The scattering parameter of the finite-range potential r²(1 − r⁴)² in the d wave, bounded by its Born series

In the continuum in three dimensions, H = −∇² + g v(r) (ħ = 1, mass ½), with v(r) = r²(1 − r⁴)² for r < 1 and v = 0 beyond. At zero energy and ℓ = 2 the radial function R approaches r² − a/r³. How tightly do N Born terms confine a at g = −95 and g = 2500, and what changes with ℓ = 3?

Bounds are rounded outwards (lower ones down, upper ones up), as is the limit on the eigenvalues x, but coefficients in formulas go to the nearest. Percentages, except shares of μ, come from the printed numbers.

Expand R/r² = Σ(−g)ⁿfₙ from the free solution f₀ = 1. Later orders are bounded and solve −fₙ₊₁″ − 6fₙ₊₁′/r = v fₙ with fₙ₊₁′(1) = −5fₙ₊₁(1). Then a = m₀g − m₁g² + m₂g³ − …, with mₙ = fₙ₊₁(1).

v f₀ = r² − 2r⁶ + r¹⁰
f₁ = 1/60 − r⁴/36 + r⁸/52 − r¹²/204
m₀ = 32/9945 ≈ 0.003217697
v f₁ = r²/60 − 11r⁶/180 + 107r¹⁰/1170 − 283r¹⁴/3978 + 77r¹⁸/2652 − r²²/204
f₂ = 907/4773600 − r⁴/2160 + 11r⁸/18720 − 107r¹²/238680 + 283r¹⁶/1336608 − 77r²⁰/1326000 + r²⁴/141984
m₁ = 4096/151412625 ≈ 0.00002705191
m₂ ≈ 2.529019×10⁻⁷, m₃ ≈ 2.417751×10⁻⁹, m₄ ≈ 2.324195×10⁻¹¹, m₅ ≈ 2.237514×10⁻¹³, m₆ ≈ 2.154911×10⁻¹⁵

These are moments of a positive measure μ on the eigenvalues x of the Birman–Schwinger kernel K = √v (−∇²)⁻¹ √v, and a = ∫ g dμ/(1 + gx). Here Tr K = 1/60 ≈ 0.016667 and Tr K² = 61/596700 ≈ 0.00010223, which exceeds each x², so 0 < x < 1/98. For g > −98, Jensen's inequality for dμ shows that (32g/9945)/(1 + 128g/15225) is below a for repulsion and above it for attraction. For x dμ it gives a ≤ 32g/9945 − 0.0000270519g²/(1 + 0.00934876g). For (1 − 98x)dμ, whose mean is (m₁ − 98m₂)/(m₀ − 98m₁) ≈ 0.00400191, it gives a ≥ 0.000932212g/(1 + 0.00400191g) + 0.00228549g/(1 + g/98). With m₀m₂ − m₁² ≈ 8.1956×10⁻¹¹, m₀m₃ − m₁m₂ ≈ 9.3811×10⁻¹³ and m₁m₃ − m₂² ≈ 1.4454×10⁻¹⁵, the two-point Gauss rule sharpens the first formula to (32g/9945 + 9.77961×10⁻⁶ g²)/(1 + 0.0114465g + 0.0000176365g²). Decimals are shown rounded, while these formulas, the Born sums and the bounds use unrounded ones. The tables use such rules for N moments, fixing nodes at the ends of the range as needed (Radau, Lobatto), and gaps are relative to a as found by direct integration.

At g = −95 the sector has no bound state, since 95 < 98:
N | Born sum | lower | upper | gap
1 | −0.3057 | −9.99 | −0.30 | 315%
2 | −0.5498 | −8.29 | −1.51 | 220%
3 | −0.7667 | −7.24 | −2.48 | 155%
4 | −0.9636 | −6.33 | −3.030 | 107%
5 | −1.143 | −4.05 | −3.0748 | 32%
6 | −1.308 | −3.21 | −3.07941 | 4.2%
7 | −1.458 | −3.0844 | −3.0795689 | 0.16%
Direct integration (uncertified) gives −3.0795772, so the four-term sum misses by 69% and the Gauss rule by 1.6%.

At g = 2500 the series diverges, its radius being below m₀/m₁ ≈ 118.9:
N | Born sum | lower | upper | gap
1 | 8.044 | 0.303 | 8.05 | 1430%
2 | −161.0 | 0.365 | 1.67 | 240%
3 | 3791 | 0.427 | 1.107 | 125%
4 | −90650 | 0.494 | 0.934 | 81%
5 | 2179000 | 0.500 | 0.607 | 20%
6 | −5.245×10⁷ | 0.5338 | 0.599 | 12%
7 | 1.263×10⁹ | 0.5346 | 0.5497 | 2.8%
Direct integration (uncertified) gives 0.5430, so the upper bound has 89% of the slack at N = 4. The hard sphere's a ≤ 1 beats the upper bound up to N = 3.

With ℓ = 3, R approaches r³ − a/r⁴, R/r³ = Σ(−g)ⁿfₙ, f₀ = 1 and −fₙ₊₁″ − 8fₙ₊₁′/r = v fₙ with fₙ₊₁′(1) = −7fₙ₊₁(1):
v f₀ = r² − 2r⁶ + r¹⁰
f₁ = 1/84 − r⁴/44 + r⁸/60 − r¹²/228
m₀ = 32/21945 ≈ 0.001458191
v f₁ = r²/84 − 43r⁶/924 + 57r¹⁰/770 − 379r¹⁴/6270 + 29r¹⁸/1140 − r²²/228
f₂ = 6733/73735200 − r⁴/3696 + 43r⁸/110880 − r¹²/3080 + 379r¹⁶/2307360 − 29r²⁰/615600 + r²⁴/169632
m₁ = 4096/591448473 ≈ 6.925371×10⁻⁶
m₂ ≈ 3.861841×10⁻⁸, m₃ ≈ 2.242972×10⁻¹⁰
Now Tr K = 1/84 ≈ 0.011905 and Tr K² = 377/9216900 ≈ 0.000040903, so 0 < x < 1/156. For g > −156, 0.000601610g/(1 + 0.00238438g) + 0.000856581g/(1 + g/156) ≤ a ≤ 32g/21945 − (6.92537×10⁻⁶ g²)/(1 + 0.00557637g). At g = −95 that is −0.2820 ≤ a ≤ −0.2714, around the integrated −0.27567, a gap of 3.8% instead of 155%. The Gauss rule (32g/21945 + 3.48371×10⁻⁶ g²)/(1 + 0.00713835g + 7.41830×10⁻⁶ g²) gives a ≤ −0.27542. Numerically, the largest x is 1/169.1 instead of 1/103.8, and its share of μ 74% instead of 84%.